An exotic atom with one p̄, four K⁻ and one μ⁻ around a charge 8

One p̄, four K⁻ and one μ⁻, with masses rounded to 9, 14/3 and 1, move in the continuum around a fixed point charge, with Coulomb forces alone: H = Σ (pᵢ²/(2mᵢ) − 8/rᵢ) + Σ 1/rᵢⱼ. The K⁻ are bosons. Bound the lowest energy E.

Final and intermediate bounds are rounded outwards (lower ones down, upper ones up). Gaps come from the printed bounds.

1. No repulsion. The 1s orbitals have exponents 72, 112/3 and 8 and energies −288, −448/3 and −32, so E ≥ −288 − 4·(448/3) − 32 = −2752/3 ≥ −917.4.

2. Pair projections. By Cauchy–Schwarz, 1/rᵢⱼ is at least 1/⟨rᵢⱼ⟩ times the projector on both being in 1s. For 1s exponents a and b, ⟨r⟩ = 3/(2a) + 3/(2b) − (3a² + 7ab + 3b²)/(2(a + b)³). With lengths in units of 1/8:
p̄K⁻: ⟨r⟩ = 3/18 + 3/(28/3) − (3·9² + 7·9·(14/3) + 3·(14/3)²)/(2·(41/3)³) ≤ 0.3702, and 8/0.3702 ≥ 21.60
p̄μ⁻: ⟨r⟩ = 3/18 + 3/2 − (3·9² + 7·9 + 3·1²)/(2·10³) ≤ 1.513, and 8/1.513 ≥ 5.28
K⁻K⁻: ⟨r⟩ = 35/(16·(14/3)) ≤ 0.4688, and 8/0.4688 ≥ 17.06
K⁻μ⁻: ⟨r⟩ = 3/(28/3) + 3/2 − (3·(14/3)² + 7·(14/3) + 3·1²)/(2·(17/3)³) ≤ 1.544, and 8/1.544 ≥ 5.18
Leaving 1s costs at least 216 for p̄, 112 for K⁻ and 24 for μ⁻. The projectors commute, so it's enough to list the extra energy by how many of each species stay in 1s:
(1, 4, 1): 4·21.60 + 5.28 + 6·17.06 + 4·5.18 = 214.76
(1, 4, 0): 24 + 4·21.60 + 6·17.06 = 212.76
(1, 3, 1): 112 + 3·21.60 + 5.28 + 3·17.06 + 3·5.18 = 248.8
(1, 3, 0): 112 + 24 + 3·21.60 + 3·17.06 = 251.98
(0, 4, 1): 216 + 6·17.06 + 4·5.18 = 339.08
In all other cases the excitations alone cost more than the first row. The least is at (1, 4, 0), so E ≥ −2752/3 + 212.76 = −52843/75 ≥ −704.6.

3. A trial state. The orbital e^(−ar) has ⟨p²⟩ = a² and ⟨1/r⟩ = a, and repels e^(−br) by ab(a² + 3ab + b²)/(a + b)³. Use e^(−70r) for p̄, e^(−30r) for K⁻ and e^(−3r) for μ⁻.
p̄: 70²/18 − 8·70 ≤ −287.7
K⁻: 30²/(28/3) − 8·30 ≤ −143.5
μ⁻: 3²/2 − 8·3 = −19.5
p̄K⁻: ⟨1/r⟩ = 70·30·(70² + 3·70·30 + 30²)/100³ = 25.41
p̄μ⁻: ⟨1/r⟩ = 70·3·(70² + 3·70·3 + 3²)/73³ ≤ 3.00
K⁻K⁻: ⟨1/r⟩ = 5·30/8 = 18.75
K⁻μ⁻: ⟨1/r⟩ = 30·3·(30² + 3·30·3 + 3²)/33³ ≤ 2.96
E ≤ −287.7 − 4·143.5 − 19.5 + 4·25.41 + 3.00 + 6·18.75 + 4·2.96 ≤ −652.2.

Result: −704.6 ≤ E ≤ −652.2. The gap is 19.8% of the trial energy's rise above step 1, 265.2. The trial orbitals correspond to charges of about 7.78 for p̄, 6.43 for K⁻ and 3.00 for μ⁻. Step 2 is limited by the escape of one μ⁻ from 1s, which saves 2 against (1, 4, 1).

Second case. One p̄, four K⁻ and one μ⁻, with masses rounded to 9, 14/3 and 1, move in the continuum around a fixed point charge, with Coulomb forces alone: H = Σ (pᵢ²/(2mᵢ) − 10/rᵢ) + Σ 1/rᵢⱼ.

1. No repulsion. The 1s orbitals have exponents 90, 140/3 and 10 and energies −450, −700/3 and −50, so E ≥ −450 − 4·(700/3) − 50 = −4300/3 ≥ −1433.4.

2. Pair projections. With lengths in units of 1/10:
p̄K⁻: ⟨r⟩ = 3/18 + 3/(28/3) − (3·9² + 7·9·(14/3) + 3·(14/3)²)/(2·(41/3)³) ≤ 0.3702, and 10/0.3702 ≥ 27.01
p̄μ⁻: ⟨r⟩ = 3/18 + 3/2 − (3·9² + 7·9 + 3·1²)/(2·10³) ≤ 1.513, and 10/1.513 ≥ 6.60
K⁻K⁻: ⟨r⟩ = 35/(16·(14/3)) ≤ 0.4688, and 10/0.4688 ≥ 21.33
K⁻μ⁻: ⟨r⟩ = 3/(28/3) + 3/2 − (3·(14/3)² + 7·(14/3) + 3·1²)/(2·(17/3)³) ≤ 1.544, and 10/1.544 ≥ 6.47
Leaving 1s costs at least 337.5 for p̄, 175 for K⁻ and 37.5 for μ⁻.
(1, 4, 1): 4·27.01 + 6.60 + 6·21.33 + 4·6.47 = 268.5
(1, 4, 0): 37.5 + 4·27.01 + 6·21.33 = 273.52
(1, 3, 1): 175 + 3·27.01 + 6.60 + 3·21.33 + 3·6.47 = 346.03
(1, 3, 0): 175 + 37.5 + 3·27.01 + 3·21.33 = 357.52
(0, 4, 1): 337.5 + 6·21.33 + 4·6.47 = 491.36
In all other cases the excitations alone cost more than the first row. The least is at (1, 4, 1), so E ≥ −4300/3 + 268.5 = −6989/6 ≥ −1164.9.

3. A trial state. Use e^(−87r) for p̄, e^(−40r) for K⁻ and e^(−5r) for μ⁻.
p̄: 87²/18 − 10·87 = −449.5
K⁻: 40²/(28/3) − 10·40 ≤ −228.5
μ⁻: 5²/2 − 10·5 = −37.5
p̄K⁻: ⟨1/r⟩ = 87·40·(87² + 3·87·40 + 40²)/127³ ≤ 33.32
p̄μ⁻: ⟨1/r⟩ = 87·5·(87² + 3·87·5 + 5²)/92³ ≤ 4.98
K⁻K⁻: ⟨1/r⟩ = 5·40/8 = 25
K⁻μ⁻: ⟨1/r⟩ = 40·5·(40² + 3·40·5 + 5²)/45³ ≤ 4.89
E ≤ −449.5 − 4·228.5 − 37.5 + 4·33.32 + 4.98 + 6·25 + 4·4.89 ≤ −1093.1.

Result: −1164.9 ≤ E ≤ −1093.1. The gap is 21.1% of the trial energy's rise above step 1, 340.3. The trial orbitals correspond to charges of about 9.67 for p̄, 8.57 for K⁻ and 5.00 for μ⁻.

Third case. One p̄, four K⁻ and one μ⁻, with masses rounded to 9, 14/3 and 1, move in the continuum around a fixed point charge, with Coulomb forces alone: H = Σ (pᵢ²/(2mᵢ) − 12/rᵢ) + Σ 1/rᵢⱼ.

1. No repulsion. The 1s orbitals have exponents 108, 56 and 12 and energies −648, −336 and −72, so E ≥ −648 − 4·336 − 72 = −2064.

2. Pair projections. With lengths in units of 1/12:
p̄K⁻: ⟨r⟩ = 3/18 + 3/(28/3) − (3·9² + 7·9·(14/3) + 3·(14/3)²)/(2·(41/3)³) ≤ 0.3702, and 12/0.3702 ≥ 32.41
p̄μ⁻: ⟨r⟩ = 3/18 + 3/2 − (3·9² + 7·9 + 3·1²)/(2·10³) ≤ 1.513, and 12/1.513 ≥ 7.93
K⁻K⁻: ⟨r⟩ = 35/(16·(14/3)) ≤ 0.4688, and 12/0.4688 ≥ 25.59
K⁻μ⁻: ⟨r⟩ = 3/(28/3) + 3/2 − (3·(14/3)² + 7·(14/3) + 3·1²)/(2·(17/3)³) ≤ 1.544, and 12/1.544 ≥ 7.77
Leaving 1s costs at least 486 for p̄, 252 for K⁻ and 54 for μ⁻.
(1, 4, 1): 4·32.41 + 7.93 + 6·25.59 + 4·7.77 = 322.19
(1, 4, 0): 54 + 4·32.41 + 6·25.59 = 337.18
(1, 3, 1): 252 + 3·32.41 + 7.93 + 3·25.59 + 3·7.77 = 457.24
(1, 3, 0): 252 + 54 + 3·32.41 + 3·25.59 = 480
(0, 4, 1): 486 + 6·25.59 + 4·7.77 = 670.62
In all other cases the excitations alone cost more than the first row. The least is at (1, 4, 1), so E ≥ −2064 + 322.19 ≥ −1741.9.

3. A trial state. Use e^(−104r) for p̄, e^(−49r) for K⁻ and e^(−7r) for μ⁻.
p̄: 104²/18 − 12·104 ≤ −647.1
K⁻: 49²/(28/3) − 12·49 ≤ −330.7
μ⁻: 7²/2 − 12·7 = −59.5
p̄K⁻: ⟨1/r⟩ = 104·49·(104² + 3·104·49 + 49²)/153³ ≤ 40.56
p̄μ⁻: ⟨1/r⟩ = 104·7·(104² + 3·104·7 + 7²)/111³ ≤ 6.95
K⁻K⁻: ⟨1/r⟩ = 5·49/8 ≤ 30.63
K⁻μ⁻: ⟨1/r⟩ = 49·7·(49² + 3·49·7 + 7²)/56³ ≤ 6.80
E ≤ −647.1 − 4·330.7 − 59.5 + 4·40.56 + 6.95 + 6·30.63 + 4·6.80 ≤ −1649.2.

Result: −1741.9 ≤ E ≤ −1649.2. The gap is 22.3% of the trial energy's rise above step 1, 414.8. The trial orbitals correspond to charges of about 11.6 for p̄, 10.5 for K⁻ and 7.00 for μ⁻.